Barta's rule for spinless fermions on a strip of three triangles

The bonds ⟨ij⟩ are 1–2, 1–3, 2–3, 2–4, 3–4, 3–5, 4–5. N fermions have H = Σ [V nᵢnⱼ − t(cᵢ†cⱼ + cⱼ†cᵢ)]. Does Barta's rule, that E₀ ≥ min Hψ/ψ for positive ψ, apply to the lowest level E₀ of the sector named? Enclose that level.
  (a) N = 3; t = −1; V = 4; even under the site swap (1 5)(2 4)
  (b) N = 3; t = 2 on 1–3, 3–5, 1 on 2–3, 3–4 and −1 elsewhere; V = −4 on 1–2, 4–5, 4 on 2–3, 3–4 and 1 elsewhere; even under the site swap (1 5)(2 4)
  (c) N = 3; t = 2; V = 3; odd under the site swap (1 5)(2 4)

Bounds are rounded outwards (lower ones down, upper ones up). Percentages come from the rounded numbers as printed.

(a) Label each site by its occupation, and order the creation operators by site. A symmetry relabels them, and reordering gives a sign. The amplitudes (with their weights) are ψ₁ on 11100 (2), ψ₂ on 11010 (2), ψ₃ on 11001 (2), ψ₄ on 10110 (2). Configurations unrelated to these vanish in this sector. The weight w counts the configurations that share an amplitude, up to a sign. H is symmetric for the squared norm Σ wψ², and ⟨H⟩ = Σ wψ(Hψ)/Σ wψ². Now
  (Hψ)₁ = 12ψ₁ + ψ₂ + ψ₃ − ψ₄
  (Hψ)₂ = ψ₁ + 8ψ₂ + ψ₃ + ψ₄
  (Hψ)₃ = ψ₁ + ψ₂ + 3ψ₃ + ψ₄
  (Hψ)₄ = −ψ₁ + ψ₂ + ψ₃ + 8ψ₄
The rule needs every off-diagonal element of H to be negative or zero. Around ψ₂ → ψ₁ → ψ₃ → ψ₂ the elements are 1, 1, 1. An odd number are positive, and changing the signs of amplitudes keeps the elements' product. So they cannot all be made negative, and the rule does not apply.

For an upper bound, ψ = (−1, −1, 9, −2) has Hψ = (−2, −2, 23, −7) and ⟨H⟩ = (4 + 4 + 414 + 28)/(2 + 2 + 162 + 8) = 75/29 ≤ 2.5863. Yet (1, 3, 1, 2) goes to (14, 28, 9, 19), from which the rule would give the false E₀ ≥ 9.

Making every off-diagonal element negative can only lower E₀, as replacing ψ by |ψ| shows, and then the rule holds. That matrix maps (2, 3, 12, 3) to (6, 7, 28, 7), so E₀ ≥ 7/3 ≥ 2.3333. Completing squares keeps the signs:
  ⟨ψ|H − 5/2|ψ⟩ = (2ψ₁ + 2ψ₂ + ψ₃ + 2ψ₄)² + (1/7)(−2ψ₁ + 7ψ₂ − 2ψ₄)² + (1/315)(−46ψ₁ + 45ψ₄)² + (347/45)ψ₁² ≥ 0,
so E₀ ≥ 5/2.

Hence 2.5 ≤ E₀ ≤ 2.5863, a gap of 6.1% of the trial energy's depth below the best unsymmetrized configuration (at 4). Numerically (uncertified) E₀ ≈ 2.5771, so the lower bound has 89% of the slack.

(b) Now
  (Hψ)₁ = ψ₁ − ψ₂ − 2ψ₃ − ψ₄
  (Hψ)₂ = −ψ₁ − 3ψ₂ + ψ₃ − ψ₄
  (Hψ)₃ = −2ψ₁ + ψ₂ − 5ψ₃ − 2ψ₄
  (Hψ)₄ = −ψ₁ − ψ₂ − 2ψ₃ + 5ψ₄
Around ψ₂ → ψ₁ → ψ₃ → ψ₂ the elements are −1, −2, 1, so again the rule does not apply.

For an upper bound, ψ = (3, −2, 11, 2) has Hψ = (−19, 12, −67, −13) and ⟨H⟩ = (−114 − 48 − 1474 − 52)/(18 + 8 + 242 + 8) = −422/69 ≤ −6.1159. Yet (1, 2, 2, 1) goes to (−6, −6, −12, −2), from which the rule would give the false E₀ ≥ −6.

With its off-diagonal elements made negative, H maps (4, 5, 11, 3) to (−26, −33, −74, −16), so E₀ ≥ −74/11 ≥ −6.7273. Better,
  ⟨ψ|H + 25/4|ψ⟩ = (1/10)(−8ψ₁ + 4ψ₂ + 5ψ₃ − 8ψ₄)² + (1/90)(27ψ₁ + 4ψ₂ − 28ψ₄)² + (1/1530)(85ψ₂ + 44ψ₄)² + (1041/170)ψ₄² ≥ 0,
so E₀ ≥ −25/4.

Hence −6.25 ≤ E₀ ≤ −6.1159, a gap of 6.3% of the trial energy's depth below the best unsymmetrized configuration (at −4). Numerically E₀ ≈ −6.1173, so the lower bound has 99% of the slack.

(c) The amplitudes (with their weights) are ψ₁ on 11100 (2), ψ₂ on 11010 (2), ψ₃ on 11001 (2), ψ₄ on 10110 (2), ψ₅ on 10101 (1), ψ₆ on 01110 (1). Now
  (Hψ)₁ = 9ψ₁ − 2ψ₂ − 2ψ₃ + 2ψ₄
  (Hψ)₂ = −2ψ₁ + 6ψ₂ − 2ψ₃ − 2ψ₄ + 2ψ₆
  (Hψ)₃ = −2ψ₁ − 2ψ₂ + ψ₃ + 2ψ₄ − 2ψ₅
  (Hψ)₄ = 2ψ₁ − 2ψ₂ + 2ψ₃ + 6ψ₄ − 2ψ₅ − 2ψ₆
  (Hψ)₅ = −4ψ₃ − 4ψ₄ + 6ψ₅
  (Hψ)₆ = 4ψ₂ − 4ψ₄ + 9ψ₆
Around ψ₂ → ψ₁ → ψ₄ → ψ₂ the elements are −2, 2, −2, so again the rule does not apply.

For an upper bound, ψ = (3, 4, 11, −2, 5, −2) has Hψ = (−7, −4, −17, 2, −6, 6) and ⟨H⟩ = (−42 − 32 − 374 − 8 − 30 − 12)/(18 + 32 + 242 + 8 + 25 + 4) = −498/329 ≤ −1.5136. Yet (1, 1, 2, 3, 3, 3) goes to (9, 0, −2, 10, −2, 19), from which the rule would give the false E₀ ≥ −1.

With its off-diagonal elements made negative, H maps (3, 4, 8, 5, 6, 3) to (−7, −14, −28, −18, −16, −9), so E₀ ≥ −18/5 = −3.6. Better,
  ⟨ψ|H + 2|ψ⟩ = 2(−ψ₃ − ψ₄ + 2ψ₅)² + (1/11)(4ψ₂ − 4ψ₄ + 11ψ₆)² + (−2ψ₁ − 2ψ₂ + 2ψ₃ + ψ₄)² + (2/9)(9ψ₁ − 4ψ₂ + 3ψ₄)² + (35/297)(2ψ₂ + 9ψ₄)² + (176/27)ψ₂² ≥ 0,
so E₀ ≥ −2.

Hence −2 ≤ E₀ ≤ −1.5136, a gap of 11% of the trial energy's depth below the best unsymmetrized configuration (at 3). Numerically E₀ ≈ −1.5221, so the lower bound has 98% of the slack.